A lower bound worked in full for cyanophosphaethyne (PCCN), (4e, 4o)

The model geometry is linear, with these bond lengths in Å: C1–P 1.55; C1–C2 1.37; C2–N 1.17. H is the Coulomb Hamiltonian of 4 electrons in the 4 natural orbitals of a ¹A₁ CASSCF/cc-pVDZ solution, with 15 inner orbitals (11 a₁, 2 b₁, 2 b₂) kept full.

Orbitals (C2v labels; main atomic weights):
1 (b₁), 2 (b₂): π(C2–N); N 2p 52%, C2 2p 45%
3 (b₁), 4 (b₂): π*(C2–N); N 2p 47%, C2 2p 46%

With E_pq = Σ_σ a†_pσ a_qσ, and leaving out the constant energy of the nuclei and inner orbitals, H = Σ h_pq E_pq + ½ Σ (pq|rs)(E_pq E_rs − δ_qr E_ps). The integrals below, rounded to whole millihartrees (mEh), define this finite model, whose lower bounds say nothing about the continuum. Those not related to them by permutation symmetry are zero.
h₁₁ = −1935, h₂₂ = −1935, h₃₃ = −1555, h₄₄ = −1555, h₁₃ = −148, h₂₄ = 148
(11|11) = 516, (22|22) = 516, (33|33) = 551, (44|44) = 551, (11|22) = 475, (11|33) = 519, (11|44) = 482, (22|33) = 482, (22|44) = 519, (33|44) = 508
(12|12) = 21, (13|13) = 158, (14|14) = 15, (23|23) = 15, (24|24) = 158, (34|34) = 22
(11|13) = 55, (11|24) = −48, (12|14) = −3, (12|23) = 3, (12|34) = −19, (13|22) = 48, (13|24) = −128, (13|33) = 58, (13|44) = 51, (14|23) = −15, (14|34) = 3, (22|24) = −55, (23|34) = −3, (24|33) = −51, (24|44) = −58

Enclose its lowest singlet energy E by a trial state and a certificate short enough to check.

Energy bounds are rounded outwards (lower ones down, upper ones up), and floors on eigenvalues and the certificate's constant are rounded down. Gaps come from the printed energies.

The determinant Φ with occupations |2200⟩ has E₀ = 2h₁₁ + 2h₂₂ + (11|11) + (22|22) + 4(11|22) − 2(12|12) = −4850. These orthogonal functions have its spin:
E₃₁E₄₂Φ, with squared norm 4 and coupling to Φ 4(13|24) − 2(14|23) = −482
E₃₁²Φ/2, with coupling to Φ (13|13) = 158, lies −2h₁₁ + 2h₃₃ − (11|11) + (33|33) − 4(11|22) + 4(22|33) + 2(12|12) − 2(23|23) = 835 above it
E₄₂²Φ/2, with coupling to Φ (24|24) = 158
E₃₁²E₄₂²Φ/4, with coupling to Φ 0
On Φ and these, H − E₀ has the lower triangle [0; −482, 4538; 158, −474, 835; 158, −474, 0, 835; 0, −482, 158, 158, 1720]. The coefficients 1, 0.08, −0.14, −0.14, 0.05 give E ≤ −4850 − 86.5696/1.0673 ≤ −4931.11. Full CI, which is numerically exact, gives E ≤ −4933.478, so the correlation energy E₀ − E is 83.478 mEh.

On 4 electrons, H is a sum over pairs of K = (h + h′)/3 + v, where h and h′ act on the pair's two electrons and v is their repulsion. A singlet has on average 3 singlet and 3 triplet pairs. Each costs at least K's lowest eigenvalue for its spin (the D condition). The normalized pair 11 has 2×(−1935)/3 + 516 = −774.0, and 12 has (−1935 − 1935)/3 + 475 ± 21. Here are K's blocks, as rounded lower triangles, each with a floor on its eigenvalues that was proved by exact elimination.
Singlet 11, 13, 22, 24, 33, 44: [−774.0; 8.0, −486.3; 21.0, 4.2, −774.0; −4.2, −34.0, −8.0, −486.3; 158.0, 12.3, 15.0, −4.2, −485.7; 15.0, 4.2, 158.0, −12.3, 22.0, −485.7] ≥ −854.1
Singlet 12, 14, 23, 34: [−794.0; −1.7, −666.3; 1.7, −147.0, −666.3; −143.0, 4.7, −4.7, −506.7] ≥ −853.1
Triplet 12, 14, 23, 34: [−836.0; 4.3, −696.3; 4.3, 109.0, −696.3; −113.0, −1.3, −1.3, −550.7] ≥ −875.5
Triplet 13, 24: [−802.3; −4.0, −802.3] ≥ −806.4
So E ≥ −3×854.1 − 3×875.5 = −5188.8, a gap of 306% of the correlation energy.

Holes give the Q condition. The full shell has the Fock elements F₁₁ = −1935 + 516 + 2×475 − 21 + 2×519 − 158 + 2×482 − 15 = 1339, F₂₂ = −1935 + 516 + 2×475 − 21 + 2×482 − 15 + 2×519 − 158 = 1339, F₃₃ = −1555 + 551 + 2×519 − 158 + 2×482 − 15 + 2×508 − 22 = 1819, F₄₄ = −1555 + 551 + 2×482 − 15 + 2×519 − 158 + 2×508 − 22 = 1819, F₁₃ = 157 and F₂₄ = −157, and the energy tr(h + F) = −664. Its 4 holes have −F for h and the same repulsion, and form 3 singlet and 3 triplet pairs.
Singlet 11, 13, 22, 24, 33, 44: [−376.7; 3.8, −375.7; 21.0, 4.2, −376.7; −4.2, −34.0, −3.8, −375.7; 158.0, 8.0, 15.0, −4.2, −661.7; 15.0, 4.2, 158.0, −8.0, 22.0, −661.7] ≥ −743.0
Singlet 12, 14, 23, 34: [−396.7; 1.3, −555.7; −1.3, −147.0, −555.7; −143.0, 1.7, −1.7, −682.7] ≥ −742.0
Triplet 12, 14, 23, 34: [−438.7; 7.3, −585.7; 7.3, 109.0, −585.7; −113.0, −4.3, −4.3, −726.7] ≥ −765.8
Triplet 13, 24: [−691.7; −4.0, −691.7] ≥ −695.7
So E ≥ −664 − 3×743.0 − 3×765.8 = −5190.4, a gap of 308%.

Subtracting squares first does better. Let γ_pq = ⟨E_pq⟩ and Γ_pq,rs = Σ_στ ⟨a†_pσ a†_qτ a_sτ a_rσ⟩ = Γ_qp,sr = Γ_rs,pq in a real state, so that ⟨H⟩ = Σ h_pq γ_pq + ½ Σ (pr|qs) Γ_pq,rs. ‖B‖² is ⟨B†B⟩ summed over any spin components, P†_pq = a†_p↑a†_q↓ + a†_q↑a†_p↓ (one term if p = q), and σ_pq = a†_p σ a_q with Pauli's matrices.
s₁ = ‖E₁₃ − 0.97E₂₄ + 0.3E₃₁ − 0.3E₄₂‖² = 0.09γ₁₁ + 0.09γ₂₂ + γ₃₃ + 0.9409γ₄₄ + 1.09Γ₁₃,₃₁ + 1.0309Γ₂₄,₄₂ + 0.6Γ₁₁,₃₃ − 1.182Γ₁₂,₃₄ − 2.12Γ₁₄,₃₂ + 0.582Γ₂₂,₄₄
s₂ = ‖E₁₄ − 0.94E₂₃ − 0.07E₁₂‖² = 0.0049γ₂₂ + 0.8836γ₃₃ + γ₄₄ − 0.14γ₂₄ + 0.0049Γ₁₂,₂₁ + Γ₁₄,₄₁ + 0.8836Γ₂₃,₃₂ − 0.14Γ₁₂,₄₁ + 0.1316Γ₁₃,₂₂ − 1.88Γ₁₃,₄₂
s₃ = ‖P†₂₂ + 0.27P†₁₁ + 0.16P†₄₄ + 0.09P†₃₃‖² = 1.1066 − 0.0729γ₁₁ − γ₂₂ − 0.0081γ₃₃ − 0.0256γ₄₄ + 0.03645Γ₁₁,₁₁ + 0.5Γ₂₂,₂₂ + 0.00405Γ₃₃,₃₃ + 0.0128Γ₄₄,₄₄ + 0.27Γ₁₁,₂₂ + 0.0243Γ₁₁,₃₃ + 0.0432Γ₁₁,₄₄ + 0.09Γ₂₂,₃₃ + 0.16Γ₂₂,₄₄ + 0.0144Γ₃₃,₄₄
s₄ = ‖σ₂₄ + 0.76σ₂₂ − 0.17σ₄₂‖² = 1.8195γ₂₂ + 3γ₄₄ + 4.56γ₂₄ − 1.7328Γ₂₂,₂₂ − 2.0578Γ₂₄,₂₄ − 1.0289Γ₂₄,₄₂ − 3.7848Γ₂₂,₂₄ + 1.02Γ₂₂,₄₄
s₅ = ‖σ₁₃ − 0.44σ₂₄ − 0.18σ₃₁ + 0.14σ₄₂‖² = 0.0972γ₁₁ + 0.0588γ₂₂ + 3γ₃₃ + 0.5808γ₄₄ − 2.0648Γ₁₃,₁₃ − 1.0324Γ₁₃,₃₁ − 0.4264Γ₂₄,₂₄ − 0.2132Γ₂₄,₄₂ + 1.08Γ₁₁,₃₃ − 0.4384Γ₁₂,₃₄ − 0.8768Γ₁₂,₄₃ + 1.8608Γ₁₄,₂₃ + 0.9304Γ₁₄,₃₂ + 0.3696Γ₂₂,₄₄
s₆ = ‖E₂₃ + 0.89E₁₄ − 0.81E₁₂‖² = 0.6561γ₂₂ + γ₃₃ + 0.7921γ₄₄ − 1.4418γ₂₄ + 0.6561Γ₁₂,₂₁ + 0.7921Γ₁₄,₄₁ + Γ₂₃,₃₂ − 1.4418Γ₁₂,₄₁ − 1.62Γ₁₃,₂₂ + 1.78Γ₁₃,₄₂
s₇ = ‖E₂₄ + 0.97E₁₃ − 0.03E₃₁ − 0.03E₄₂‖² = 0.0009γ₁₁ + 0.0009γ₂₂ + 0.9409γ₃₃ + γ₄₄ + 0.9418Γ₁₃,₃₁ + 1.0009Γ₂₄,₄₂ − 0.0582Γ₁₁,₃₃ − 0.1182Γ₁₂,₃₄ + 1.9418Γ₁₄,₃₂ − 0.06Γ₂₂,₄₄
s₈ = ‖E₂₁ − 0.88E₄₃ + 0.09E₂₃‖² = γ₁₁ + 0.7825γ₃₃ + 0.18γ₁₃ + Γ₁₂,₂₁ + 0.0081Γ₂₃,₃₂ + 0.7744Γ₃₄,₄₃ + 0.18Γ₁₂,₂₃ − 1.76Γ₁₄,₂₃ − 0.1584Γ₂₃,₃₄
s₉ = ‖P†₁₁ − 0.29P†₂₂ + 0.14P†₃₃ + 0.01P†₄₄‖² = 1.1038 − γ₁₁ − 0.0841γ₂₂ − 0.0196γ₃₃ − 0.0001γ₄₄ + 0.5Γ₁₁,₁₁ + 0.04205Γ₂₂,₂₂ + 0.0098Γ₃₃,₃₃ + 0.00005Γ₄₄,₄₄ − 0.29Γ₁₁,₂₂ + 0.14Γ₁₁,₃₃ + 0.01Γ₁₁,₄₄ − 0.0406Γ₂₂,₃₃ − 0.0029Γ₂₂,₄₄ + 0.0014Γ₃₃,₄₄
s₁₀ = ‖σ₁₁ − 0.48σ₁₃‖² = 3γ₁₁ + 0.6912γ₃₃ − 2.88γ₁₃ − 3Γ₁₁,₁₁ − 0.4608Γ₁₃,₁₃ − 0.2304Γ₁₃,₃₁ + 2.88Γ₁₁,₁₃

In ⟨H⟩ − 192s₁ − 38.9s₂ − 109s₃ − 3s₄ − 25s₅ − 0.6s₆ − 64s₇ − 43.4s₈ − 36s₉ − 3.1s₁₀, these coefficients change:
constant: −1.1066×109 − 1.1038×36 ≥ −160.36
γ₁₁: −1935 − 0.09×192 + 0.0729×109 − 0.0972×25 − 0.0009×64 − 43.4 + 36 − 3×3.1 ≈ −1963.52
γ₂₂: −1935 − 0.09×192 − 0.0049×38.9 + 109 − 1.8195×3 − 0.0588×25 − 0.6561×0.6 − 0.0009×64 + 0.0841×36 ≈ −1847.82
γ₃₃: −1555 − 192 − 0.8836×38.9 + 0.0081×109 − 3×25 − 0.6 − 0.9409×64 − 0.7825×43.4 + 0.0196×36 − 0.6912×3.1 ≈ −1951.7
γ₄₄: −1555 − 0.9409×192 − 38.9 + 0.0256×109 − 3×3 − 0.5808×25 − 0.7921×0.6 − 64 + 0.0001×36 ≈ −1859.75
γ₁₃: −296 − 0.18×43.4 + 2.88×3.1 ≈ −294.88
γ₂₄: 296 + 0.14×38.9 − 4.56×3 + 1.4418×0.6 ≈ 288.63
Γ₁₁,₁₁: 258 − 0.03645×109 − 0.5×36 + 3×3.1 ≈ 245.33
Γ₁₂,₂₁: 21 − 0.0049×38.9 − 0.6561×0.6 − 43.4 ≈ −22.98
Γ₁₃,₁₃: 519 + 2.0648×25 + 0.4608×3.1 ≈ 572.05
Γ₁₃,₃₁: 158 − 1.09×192 + 1.0324×25 − 0.9418×64 + 0.2304×3.1 ≈ −85.03
Γ₁₄,₄₁: 15 − 38.9 − 0.7921×0.6 ≈ −24.38
Γ₂₂,₂₂: 258 − 0.5×109 + 1.7328×3 − 0.04205×36 ≈ 207.18
Γ₂₃,₃₂: 15 − 0.8836×38.9 − 0.6 − 0.0081×43.4 ≈ −20.32
Γ₂₄,₂₄: 519 + 2.0578×3 + 0.4264×25 ≈ 535.83
Γ₂₄,₄₂: 158 − 1.0309×192 + 1.0289×3 + 0.2132×25 − 1.0009×64 ≈ −95.57
Γ₃₃,₃₃: 275.5 − 0.00405×109 − 0.0098×36 ≈ 274.71
Γ₃₄,₄₃: 22 − 0.7744×43.4 ≈ −11.61
Γ₄₄,₄₄: 275.5 − 0.0128×109 − 0.00005×36 ≈ 274.1
Γ₁₁,₁₃: 110 − 2.88×3.1 ≈ 101.07
Γ₁₁,₂₂: 21 − 0.27×109 + 0.29×36 = 2.01
Γ₁₁,₃₃: 158 − 0.6×192 − 0.0243×109 − 1.08×25 + 0.0582×64 − 0.14×36 ≈ 11.84
Γ₁₁,₄₄: 15 − 0.0432×109 − 0.01×36 ≈ 9.93
Γ₁₂,₂₃: 6 − 0.18×43.4 ≈ −1.81
Γ₁₂,₃₄: −256 + 1.182×192 + 0.4384×25 + 0.1182×64 ≈ −10.53
Γ₁₂,₄₁: −6 + 0.14×38.9 + 1.4418×0.6 ≈ 0.31
Γ₁₂,₄₃: −30 + 0.8768×25 = −8.08
Γ₁₃,₂₂: 6 − 0.1316×38.9 + 1.62×0.6 ≈ 1.85
Γ₁₃,₄₂: −30 + 1.88×38.9 − 1.78×0.6 ≈ 42.06
Γ₁₄,₂₃: −38 − 1.8608×25 + 1.76×43.4 ≈ −8.14
Γ₁₄,₃₂: −256 + 2.12×192 − 0.9304×25 − 1.9418×64 ≈ 3.5
Γ₂₂,₂₄: −110 + 3.7848×3 ≈ −98.65
Γ₂₂,₃₃: 15 − 0.09×109 + 0.0406×36 ≈ 6.65
Γ₂₂,₄₄: 158 − 0.582×192 − 0.16×109 − 1.02×3 − 0.3696×25 + 0.06×64 + 0.0029×36 ≈ 20.46
Γ₂₃,₃₄: −6 + 0.1584×43.4 ≈ 0.87
Γ₃₃,₄₄: 22 − 0.0144×109 − 0.0014×36 = 20.38
Sharing each, unrounded, among its equal moments gives new integrals, and a new K.
Singlet 11, 13, 22, 24, 33, 44: [−818.36; 1.96, −818.06; 2.01, 1.31, −817.51; −4.24, 2.03, −1.72, −795.60; 11.84, 12.52, 6.65, −4.24, −751.72; 9.93, 4.24, 20.46, −13.99, 20.38, −691.63] ≥ −821.11
Singlet 12, 14, 23, 34: [−818.43; 0.26, −816.80; −2.05, −2.32, −804.83; −9.31, 4.85, −2.46, −774.10] ≥ −820.93
Triplet 12, 14, 23, 34: [−772.46; −0.05, −768.05; 0.24, −5.82, −764.19; −1.23, −1.15, 3.33, −750.88] ≥ −772.63
Triplet 13, 24: [−648.00; −40.03, −604.45] ≥ −671.80
So E ≥ −160.36 − 3×821.11 − 3×772.63 = −4941.58, a gap of 9.7%, and with the short trial state −4941.58 ≤ E ≤ −4931.11.

What each square buys, with the weights optimized afresh each time:
square | E ≥ with those up to it | E ≥ with all but it
s₁ | −4989.5 | −5168
s₂ | −4985.5 | −4950.7
s₃ | −4981.5 | −4980.9
s₄ | −4956.6 | −4945.7
s₅ | −4951.8 | −4947.7
s₆ | −4949.8 | −4941.2
s₇ | −4949.1 | −4948.4
s₈ | −4947.6 | −4949.1
s₉ | −4945.3 | −4947.6
s₁₀ | −4940.8 | −4945.3

A semidefinite program over all squares of aa, a†a† and a†a (DQG) certifies −4936.31 (a gap of 3.4%, in 0.03 s). Adding T1 and T2′, the sums of two squares of cubic operators whose three-electron terms cancel, gives −4934.334 (a gap of 1.0%, in 0.06 s).